Squares of differential operators for a quartic dispersion

(a) On the line, with p = −i d/dx, let H = p⁴ + 6px²p + 4x². Enclose E₀, the infimum of ⟨H⟩.
(b) As in (a), with H = p⁴ + 6px²p + 6x².

Bounds are rounded outwards (lower ones down, upper ones up). Gaps and percentages come from the rounded numbers as printed.

(a) H is real, so take ψ real. Products are reduced by parts: ∫fψψ′ = −½∫f′ψ², ∫fψ′ψ″ = −½∫f′ψ′² and ∫fψψ″ = ∫(½f″ψ² − fψ′²).

The squares
  ‖ψ″ + ψ‖² = ⟨p⁴ − 2p² + 1⟩
  6‖xψ′‖² = ⟨6px²p⟩
  2‖ψ′ + (7/5)xψ‖² = ⟨2p² + (98/25)x² − 14/5⟩
  (2/25)‖xψ‖² = ⟨(2/25)x²⟩
add up to ⟨H − 9/5⟩, so E₀ ≥ 9/5 = 1.8.

Mixing xψ′ into the squares does better:
  ‖ψ″ + (12/5)xψ′ + (8/5)ψ‖² = ⟨p⁴ + (144/25)px²p − (28/5)p² − 32/25⟩
  (6/25)‖xψ′ + (2/3)ψ‖² = ⟨(6/25)px²p − 4/75⟩
  (28/5)‖ψ′ + (47/56)xψ‖² = ⟨(28/5)p² + (2209/560)x² − 47/10⟩
  (31/560)‖xψ‖² = ⟨(31/560)x²⟩
These add up to ⟨H − 181/30⟩, so E₀ ≥ 181/30 > 6.03.

The state e^(−x²/2) has ⟨p⁴⟩ = 3/4, ⟨px²p⟩ = 3/4 and ⟨x²⟩ = 1/2, so E₀ ≤ 3/4 + 9/2 + 2 = 29/4 = 7.25.

So 6.03 ≤ E₀ ≤ 7.25, a gap of 32% of the height above the least value of H's Weyl symbol (3.85). Numerically (uncertified) E₀ ≈ 6.845. On the same scale the lower bounds 1.80 and 6.03 miss it by 131% and 21%, and the upper by 11%.

(b) The squares
  ‖ψ″ + ψ‖² = ⟨p⁴ − 2p² + 1⟩
  6‖xψ′‖² = ⟨6px²p⟩
  2‖ψ′ + (5/3)xψ‖² = ⟨2p² + (50/9)x² − 10/3⟩
  (4/9)‖xψ‖² = ⟨(4/9)x²⟩
add up to ⟨H − 7/3⟩, so E₀ ≥ 7/3 > 2.33.

Mixing xψ′ into the squares does better:
  ‖ψ″ + (12/5)xψ′ + (9/5)ψ‖² = ⟨p⁴ + (144/25)px²p − 6p² − 27/25⟩
  (6/25)‖xψ′ + (1/3)ψ‖² = ⟨(6/25)px²p − 4/75⟩
  6‖ψ′ + xψ‖² = ⟨6p² + 6x² − 6⟩
These add up to ⟨H − 107/15⟩, so E₀ ≥ 107/15 > 7.13.

The state e^(−3x²/4) has ⟨p⁴⟩ = 27/16, ⟨px²p⟩ = 3/4 and ⟨x²⟩ = 1/3, so E₀ ≤ 27/16 + 9/2 + 2 = 131/16 < 8.19.

So 7.13 ≤ E₀ ≤ 8.19, a gap of 22% of the height above the least value of H's Weyl symbol (4.79). Numerically (uncertified) E₀ ≈ 7.794. On the same scale the lower bounds 2.33 and 7.13 miss it by 114% and 14%, and the upper by 8.3%.